13 repelling beads joined by 14 springs

Classical beads a to m move in three dimensions. Each of the springs ab, ad, bc, bm, cd, cf, de, fg, gh, gj, hi, hl, ij, jk has the energy r²/2, and each of the 78 pairs of beads adds 1/r, r being their distance. Springs can cross. Enclose the lowest energy E₀.

Bounds are rounded outwards (lower ones down, upper ones up), the best c down, and energies in other dimensions up. Gaps come from the printed bounds.

For any w > 0, 1/r ≥ m(w) − wr²/2 with m = (3/2)w^(1/3), and equality at w = 1/r³. Giving each pair a weight w leaves Σ m(w) plus a quadratic form in the positions, with the matrix Ω = L − L(w), where L is the springs' graph Laplacian and L(w) that of the weights. So Ω ⪰ 0 proves E₀ ≥ Σ m(w).

Equal weights. The degrees are 2, 3, 3, 3, 1, 2, 3, 3, 2, 3, 1, 1, 1, and det(λ − L) = λ(λ − 1)(λ² − 4λ + 2)²(λ³ − 10λ² + 30λ − 26)(λ⁴ − 9λ³ + 24λ² − 20λ + 2). Its lowest nonzero root, 0.11526, must cover the eigenvalue 13w of L(w), so w = 0.008866 (rounded down) and E₀ ≥ 24.21.

Paths. There are 14, 17, 14, 12, 12, 9 pairs at graph distances D = 1, 2, 3, 4, 5, 6. Try w = c/D³. By Cauchy–Schwarz a pair's r² is at most D times the sum of r² along a shortest path, so it loads each spring there by c/D², shared equally among such paths. The loads, divided by c, are
cf fg: 1 + 3/4 + 7/9 + 10/16 + 12/25 + 9/36 = 3.8828
bc cd gh gj: 1 + 3/4 + (7/2)/9 + 4/16 + 6/25 + (9/2)/36 = 2.7539
bm de hl jk: 1 + 2/4 + 2/9 + 2/16 + 2/25 + 3/36 = 2.0106
ab ad hi ij: 1 + 2/4 + (3/2)/9 + 1/16 + 1/25 + (3/2)/36 = 1.8108
Loads up to 1 keep Ω ⪰ 0, so c ≈ 0.2575. The unrounded c gives m ≈ 0.9544, 0.4772, 0.3181, 0.2386, 0.1909, 0.1591 and E₀ ≥ 32.51. Testing Ω directly allows c = 0.339, for 35.63.

Free weights. E is convex in the Gram matrix of the beads, so its minimum in 12 dimensions is easy to find, and its unrounded distances give the best w, here rounded down.
pairs | D | r | w | m
ab ad hi ij | 1 | 1.178 | 0.611 | 1.2728
bc cd gh gj | 1 | 1.482 | 0.307 | 1.0119
bm de hl jk | 1 | 1.260 | 0.499 | 1.1898
cf fg | 1 | 1.722 | 0.195 | 0.8698
ac gi | 2 | 1.848 | 0.158 | 0.8109
ae am ik il | 2 | 2.096 | 0.108 | 0.7143
bd hj | 2 | 1.887 | 0.148 | 0.7934
bf df fh fj | 2 | 3.016 | 0.0364 | 0.4971
ce cm gk gl | 2 | 2.674 | 0.0523 | 0.5610
cg | 2 | 3.444 | 0.0244 | 0.4351
af fi | 3 | 3.570 | 0.0219 | 0.4197
be dm hk jl | 3 | 3.077 | 0.0343 | 0.4874
bg ch cj dg | 3 | 4.683 | 0.00973 | 0.3202
ef fk fl fm | 3 | 3.983 | 0.0158 | 0.3764
ag ci | 4 | 5.292 | 0.00674 | 0.2833
bh bj dh dj | 4 | 5.882 | 0.00491 | 0.2549
ck cl eg gm | 4 | 5.524 | 0.00593 | 0.2715
em kl | 4 | 4.176 | 0.0137 | 0.3589
ah aj bi di | 5 | 6.503 | 0.00363 | 0.2305
bk bl dk dl eh ej hm jm | 5 | 6.663 | 0.00338 | 0.2251
ai | 6 | 7.140 | 0.00274 | 0.2099
ak al ei im | 6 | 7.269 | 0.0026 | 0.2063
ek el km lm | 6 | 7.399 | 0.00246 | 0.2025
Ω has the diagonal 0.36, 1.334, 1.866, 1.334, 0.257, 1.357, 1.866, 1.334, 0.36, 1.334, 0.257, 0.257, 0.257, and exact elimination finds only the positive pivots 0.360, 0.914, 1.50, 0.527, 0.02, 0.326, 0.407, 0.679, 0.137, 0.231, 0.0008, 0.0004. So E₀ ≥ 39.904. Weights of 14 digits (0.02 s) give 39.928815, and with the best of 150 descents in 3D,
39.928815 ≤ E₀ ≤ 39.928816.

Relative to the upper bound, the gap is 39% with equal weights, 19% with paths, 11% with the best c and under 0.0001% with free weights. The relaxed optimum spans 3 dimensions (numerically), with Σx² = 110, 10.5, 10.5 along its principal axes. The best energies found in 1D (52.6153) and in 2D (39.9383) obey the same bound.